Building Bazley's bound for ¹Σ⁺, ³Σ⁺ and ³Π in BLi⁶⁺ at R = 1.5 bohr

Two electrons move in the continuum around fixed nuclei: B and Li are a distance R apart, where R = 1.5. In atomic units Ĥ = h₁ + h₂ + 1/r₁₂, with h = −∇²/2 − 5/r_B − 3/r_Li. Energies omit the nuclear repulsion, 15/1.5 = 10. The point group is C∞v, of whose rotations about the z axis only multiples of 45° are used to sort the states. In each of the sectors ¹Σ⁺ (totally symmetric), ³Σ⁺ and ³Π (transforming like x), the levels are E₀ ≤ E₁ ≤ …, with each multiplet counted once. Which configurations carry the lower bound on E₀?

Bounds are rounded outwards (lower ones down, upper ones up). Gaps and percentages come from the printed numbers.

The states of h below −1.66 are counted by the eigenvalues above 1 of its Birman–Schwinger kernel. Expanding that in 1300 Sturmians, with a bound on the rest, shows that eigenvalue number 28 is at most 0.972, so there are only 27: 9×σ + 5×π + 3×δ + φ. Gaussian orbitals |i⟩ approximate those, and 2×π + 4×σ more, marked °, allow for correlation. Bounds on their residuals prove h ≥ Σ eᵢ|i⟩⟨i| − 1.66(1 − P), where P projects on all 35. These are the main ones used below, with their radius about the centre of charge, their mean inverse distance from each kind of centre (which shows where they sit) and their e:

orbital | √⟨r²⟩ | ⟨1/r_B⟩ | ⟨1/r_Li⟩ | e
1σ | 0.652 | 5.00 | 0.67 | −14.513
2σ | 0.999 | 0.77 | 2.88 | −7.954
1π | 1.10 | 1.26 | 0.70 | −5.056
3σ | 0.984 | 1.32 | 1.30 | −5.040
4σ | 1.5 | 1.32 | 0.49 | −4.557
2π | 1.5 | 0.76 | 0.91 | −3.545
5σ | 1.9 | 0.56 | 0.88 | −3.285
3π | 2.3 | 0.63 | 0.45 | −2.593
6σ | 2.3 | 0.59 | 0.66 | −2.462
7σ | 2.7 | 0.63 | 0.34 | −2.342
5π | 2.9 | 0.45 | 0.48 | −1.965
6π° | 1.6 | 1.27 | 1.06 | −1.308
10σ° | 1.7 | 1.05 | 1.82 | −1.007
11σ° | 1.3 | 2.25 | 0.99 | −0.791
12σ° | 1.5 | 3.31 | 1.53 | −0.554
7π° | 1.6 | 1.82 | 0.93 | −0.288
13σ° | 1.5 | 2.11 | 3.08 | 0.283

Without repulsion a configuration has its bare energy, the sum of its e. A state with an electron outside P is only known to lie above −14.513 − 1.66 = −16.173, a ceiling on every bound from these orbitals. Bazley's projection restores part of the repulsion: by Cauchy–Schwarz, 1/r₁₂ is at least the operator that is (Q r₁₂ Q)⁻¹ on a set Q of configurations and 0 elsewhere, so that replacement lowers every level. A bound is set either by an eigenvalue of the matrix inside Q or by something left outside. Q starts from the lowest configuration. Each later step adds the lowest one outside if that holds the bound down, and otherwise the one that gains most at that step. The first few give a certificate: with their bare energies D on a diagonal and a rounded matrix M ≥ Q r₁₂ Q, completing squares in D + M⁻¹ − x leaves as many negative ones as there are eigenvalues below x. That is done with the exact M⁻¹ and shown rounded, without terms under 0.0005, and rounding M and x can leave it a little below the table's row for the same configurations. The conclusions use each table's last row, and not these short certificates.

¹Σ⁺ has 13·14/2 (σ⊗σ) + 7·8/2 (π⊗π) + 3·4/2 (δ⊗δ) + 1·2/2 (φ⊗φ) = 126 configurations. From above, 128 correlated Gaussians give −26.0527, which leaves 2.9733 to recover from bare (1σ)².

added to Q | its bare energy | bound set by | E₀ ≥ | recovered
(1σ)² | −14.513 − 14.513 = −29.026 | Q's matrix | −26.745 | 76.7%
1σ 4σ | −14.513 − 4.557 = −19.070 | Q's matrix | −26.701 | 78.2%
1σ 12σ° | −14.513 − 0.554 = −15.067 | Q's matrix | −26.661 | 79.5%
1σ 13σ° | −14.513 + 0.283 = −14.230 | Q's matrix | −26.622 | 80.9%
1σ 7σ | −14.513 − 2.342 = −16.855 | Q's matrix | −26.577 | 82.4%
1σ 3σ | −14.513 − 5.040 = −19.553 | Q's matrix | −26.546 | 83.4%
1σ 6σ | −14.513 − 2.462 = −16.975 | Q's matrix | −26.530 | 83.9%
all 126 |  | Q's matrix | −26.351 | 90.0%

For the first three, with x = −26.671:

rows of M | rows of M⁻¹, to four decimals | diagonal of D + M⁻¹ − x
0.440  −0.101  −0.080 | 2.3668  0.2509  0.2008 | 0.0118
−0.101  1.100  −0.184 | 0.2509  0.9602  0.1677 | 8.5612
−0.080  −0.184  1.173 | 0.2008  0.1677  0.8925 | 12.4965

The quadratic form is about 12.497(v₃ + 0.016v₁ + 0.013v₂)² + 8.559(v₂ + 0.029v₁)² + 0.0014v₁². Outside Q nothing is below 1σ 2σ at −22.467, so E₀ ≥ −26.671, against the table's −26.661.

³Σ⁺ has 13·12/2 (σ⊗σ) + 7·6/2 (π⊗π) + 3·2/2 (δ⊗δ) = 102 configurations. From above, 256 correlated Gaussians give −21.7303, which leaves 0.7367 to recover from bare 1σ 2σ.

added to Q | its bare energy | bound set by | E₀ ≥ | recovered
1σ 2σ | −14.513 − 7.954 = −22.467 | Q's matrix | −21.788 | 92.2%
1σ 3σ | −14.513 − 5.040 = −19.553 | Q's matrix | −21.771 | 94.5%
1σ 5σ | −14.513 − 3.285 = −17.798 | Q's matrix | −21.766 | 95.2%
2σ 3σ | −7.954 − 5.040 = −12.994 | Q's matrix | −21.763 | 95.6%
2σ 4σ | −7.954 − 4.557 = −12.511 | Q's matrix | −21.760 | 96.0%
2σ 11σ° | −7.954 − 0.791 = −8.745 | Q's matrix | −21.758 | 96.2%
1σ 10σ° | −14.513 − 1.007 = −15.520 | Q's matrix | −21.757 | 96.4%
all 102 |  | Q's matrix | −21.743 | 98.3%

For the first three, with x = −21.767:

rows of M | rows of M⁻¹, to four decimals | diagonal of D + M⁻¹ − x
1.473  −0.239  −0.168 | 0.7085  0.1460  0.0524 | 0.0085
−0.239  1.147  0.036 | 0.1460  0.9024  −0.0037 | 3.1164
−0.168  0.036  2.173 | 0.0524  −0.0037  0.4643 | 4.4333

The quadratic form is about 4.433(v₃ + 0.012v₁ − 0.001v₂)² + 3.116(v₂ + 0.047v₁)² + 0.0011v₁². Outside Q nothing is below 1σ 4σ at −19.070, so E₀ ≥ −21.767, against the table's −21.766.

³Π has 13·7 (σ⊗π) + 7·3 (π⊗δ) + 3·1 (δ⊗φ) = 115 configurations. From above, 256 correlated Gaussians give −18.5000, which leaves 1.0690 to recover from bare 1σ 1π.

added to Q | its bare energy | bound set by | E₀ ≥ | recovered
1σ 1π | −14.513 − 5.056 = −19.569 | Q's matrix | −18.630 | 87.8%
1σ 3π | −14.513 − 2.593 = −17.106 | Q's matrix | −18.609 | 89.8%
1σ 6π° | −14.513 − 1.308 = −15.821 | Q's matrix | −18.595 | 91.1%
1σ 2π | −14.513 − 3.545 = −18.058 | Q's matrix | −18.582 | 92.3%
1σ 7π° | −14.513 − 0.288 = −14.801 | Q's matrix | −18.572 | 93.3%
1σ 5π | −14.513 − 1.965 = −16.478 | Q's matrix | −18.566 | 93.8%
1π 4σ | −5.056 − 4.557 = −9.613 | Q's matrix | −18.561 | 94.3%
all 115 |  | Q's matrix | −18.532 | 97.0%

For the first three, with x = −18.597:

rows of M | rows of M⁻¹, to four decimals | diagonal of D + M⁻¹ − x
1.066  −0.255  −0.119 | 0.9879  0.1487  0.1276 | 0.0159
−0.255  2.098  −0.470 | 0.1487  0.5358  0.1835 | 2.0268
−0.119  −0.470  1.469 | 0.1276  0.1835  0.7498 | 3.5258

The quadratic form is about 3.526(v₃ + 0.036v₁ + 0.052v₂)² + 2.017(v₂ + 0.070v₁)² + 0.0013v₁². Outside Q nothing is below 1σ 2π at −18.058, so E₀ ≥ −18.597, against the table's −18.595.

Taking out of the full Q every configuration with an orbital of one symmetry lowers the bounds by:

orbitals | ¹Σ⁺ | ³Σ⁺ | ³Π
σ | 2.675 (to bare (1σ)²) | 0.724 (to bare 1σ 2σ) | 1.037 (to bare 1σ 1π)
π | 0.058 | 0.002 | 1.037 (to bare 1σ 1π)
δ | under 0.001 | under 0.001 | 0.004
φ | under 0.001 | unused | under 0.001

The full bounds took 16 s. In the vector that attains each (uncertified), the slack comes from the projected repulsion and from replacing h by e. Those two parts reach from the unrounded bound up to that vector's own true energy, and so need not add up to the gap to the Gaussians' upper bound. That gap is also given relative to the ionization energy (the ion's ground energy, from a separate trial function, less this level's upper bound: −14.507 + 26.052 = 11.545 for ¹Σ⁺, −14.507 + 21.730 = 7.223 for ³Σ⁺, −14.507 + 18.500 = 3.993 for ³Π).

sector | leading weights | true − projected repulsion | ⟨h₁ + h₂⟩ − bare | gap
¹Σ⁺ | (1σ)² 0.992, 1σ 4σ 0.0019, 1σ 3σ 0.0013 | 2.8862 − 2.5933 = 0.2929 | 0.0279 | 0.2983 (2.6%)
³Σ⁺ | 1σ 2σ 0.996, 1σ 3σ 0.0027, 1σ 5σ 0.00026 | 0.7152 − 0.7130 = 0.0022 | 0.0104 | 0.0127 (0.18%)
³Π | 1σ 1π 0.966, 1σ 2π 0.022, 1σ 3π 0.0069 | 0.9924 − 0.9705 = 0.0219 | 0.0196 | 0.0320 (0.80%)